Temple's bound by hand for the lowest S level of charges −3, −1, +9 with masses 1, 1, ∞

Particles 1, 2 and 3 have charges −3, −1, +9 and masses 1, 1, ∞, and move in continuous space. With ħ = 1,
H = p₁²/2 + p₂²/2 − 27/r₁ − 9/r₂ + 3/r₁₂,
where r₁ and r₂ are measured from particle 3.
The S sector has L = 0 and even parity. Its continuum starts at E∞ = −364.5, the 1s energy of the pair (1, 3). Enclose its lowest level E₁ with a single exponential, relative to the binding energy B = E∞ − E₁.

Bounds are rounded outwards (lower ones down, upper ones up). Gaps and the final percentages come from the printed numbers.

The next level. Removing the positive term 3/r₁₂ lowers the first levels to −405 (1s1s), −374.625 (1s2s) and −369 (1s3s). On 1s1s and 1s2s, r₁₂ has the matrix D ≈ [0.17795, −0.059860; −0.059860, 0.66963], and by Cauchy–Schwarz 1/r₁₂ is at least the operator that is D⁻¹ on them and 0 elsewhere (Bazley's projection). Adding 3D⁻¹ to their energies gives [−387.6187, 1.5538; 1.5538, −370.0060], with eigenvalues −387.75 and −369.87. 1s3s and the higher states stay put, so, rounding down, E₂ ≥ −369.9. With no level in between, (H − E₁)(H + 369.9) ≥ 0, which is Temple's E₁ ≥ ⟨H⟩ − σ²/(−369.9 − ⟨H⟩) for a state with ⟨H⟩ < −369.9 and variance σ².

An uncorrelated function. Take φ = exp(−27r₁ − 6.5r₂), with θᵢ the angle at particle i:
Hφ/φ = −385.625 − 2.5/r₂ + 3/r₁₂.
Here ⟨1/r₂⟩ = 6.5 and ⟨1/r₁₂⟩ ≈ 6.058, so ⟨H⟩ ≈ −385.625 − 16.250 + 18.174 = −383.701, which rounds up to −383.70. Also ⟨1/r₁₂²⟩ ≈ 67.37, ⟨1/r₂²⟩ = 84.5 and ⟨1/(r₂r₁₂)⟩ = 552123/8978. The covariances of 1/r₂ and 1/r₁₂ are
[42.25, 22.12; 22.12, 30.67].
Weighted by the coefficients in Hφ/φ, the diagonal gives 264.1 + 276.0 and the cross terms −331.8, so σ² ≈ 208.3. Subtracting 208.3/13.8 gives −398.80 ≤ E₁ ≤ −383.70.

A correlated function. Take φ = exp(−27r₁ − 7.5r₂ + 0.5r₁₂):
Hφ/φ = −392.875 − 1.5/r₂ + 2/r₁₂ + 13.5 cos θ₁ + 3.75 cos θ₂.
Here ⟨1/r₂⟩ ≈ 7.0381, ⟨1/r₁₂⟩ ≈ 6.4282, ⟨cos θ₁⟩ ≈ 0.25660 and ⟨cos θ₂⟩ ≈ 0.92376, so ⟨H⟩ ≈ −392.875 − 10.557 + 12.856 + 3.464 + 3.464 = −383.648, which rounds up to −383.64. The covariances of 1/r₂, 1/r₁₂, cos θ₁ and cos θ₂ are
[50.196, 24.464, 0.90609, −0.66130; 24.464, 33.646, −0.14213, −0.51167; 0.90609, −0.14213, 0.31409, −0.018951; −0.66130, −0.51167, −0.018951, 0.032257].
Weighted by the coefficients in Hφ/φ, the diagonal gives 112.9 + 134.6 + 57.2 + 0.5 and the cross terms −193.3, so σ² ≈ 111.9. Subtracting 111.9/13.74 gives −391.79 ≤ E₁ ≤ −383.64.

For scale, a separate calculation with 91 Hylleraas terms gives −383.8533 ≤ E₁ ≤ −383.8508, whose upper end gives B ≈ 19.4. These are several choices of exp(−αr₁ − βr₂ + γr₁₂), some tuned on a coarse grid:
choice | α, β, γ | E₁ ≤ | σ² | E₁ ≥ | gap/B
hydrogenic | 27, 9, 0 | −380.95 | 458.4 | −422.5 | 2.1
tuned for ⟨H⟩ at γ = 0 | 27, 6.5, 0 | −383.70 | 208.3 | −398.80 | 0.78
tuned for Temple at γ = 0 | 27, 6.5, 0 | −383.70 | 208.3 | −398.80 | 0.78
tuned for ⟨H⟩ | 27, 7, 0.4 | −383.76 | 123.3 | −392.66 | 0.46
tuned for Temple | 27, 7.5, 0.5 | −383.64 | 111.9 | −391.79 | 0.42
exact cusps | 27, 9, 1.5 | −382.54 | 483 | −420.8 | 2.0

One more term, ψ = (1 + t f) exp(−27r₁ − 7.5r₂ + 0.5r₁₂), with t chosen for the lower bound:
f | t | E₁ ≤ | σ² | E₁ ≥ | gap/B
r₁₂² | −0.43 | −383.55 | 98.01 | −390.74 | 0.37
r₁r₂ cos θ₃ | 1.2 | −383.68 | 89.45 | −390.18 | 0.34
r₂² | 3.8 | −383.34 | 96.7 | −390.54 | 0.37
The table leaves out f = r₁₂, (r₁ − r₂)², r₁r₂, r₁, r₂ and (r₁₂ − r₂), each of which removes under 3% of the lower bound's error. For f = r₁r₂ cos θ₃, in Lehmann's form, E₁ ≥ −369.9 + ‖(H + 369.9)ψ‖²/⟨ψ|H + 369.9|ψ⟩ ≈ −369.9 − (300.91 − 36.497t + 15.381t²)/(13.748 + 0.060611t − 0.031334t²), which at t = 1.2 is at least −390.18.

Measured from −383.8508, that function's upper bound is 0.88% of B higher and its lower bound 33% lower, against 110% without repulsion. Bazley's small matrix itself gives E₁ ≥ −387.8, which is 20% lower, and so beats every Temple bound from these one- and two-term functions.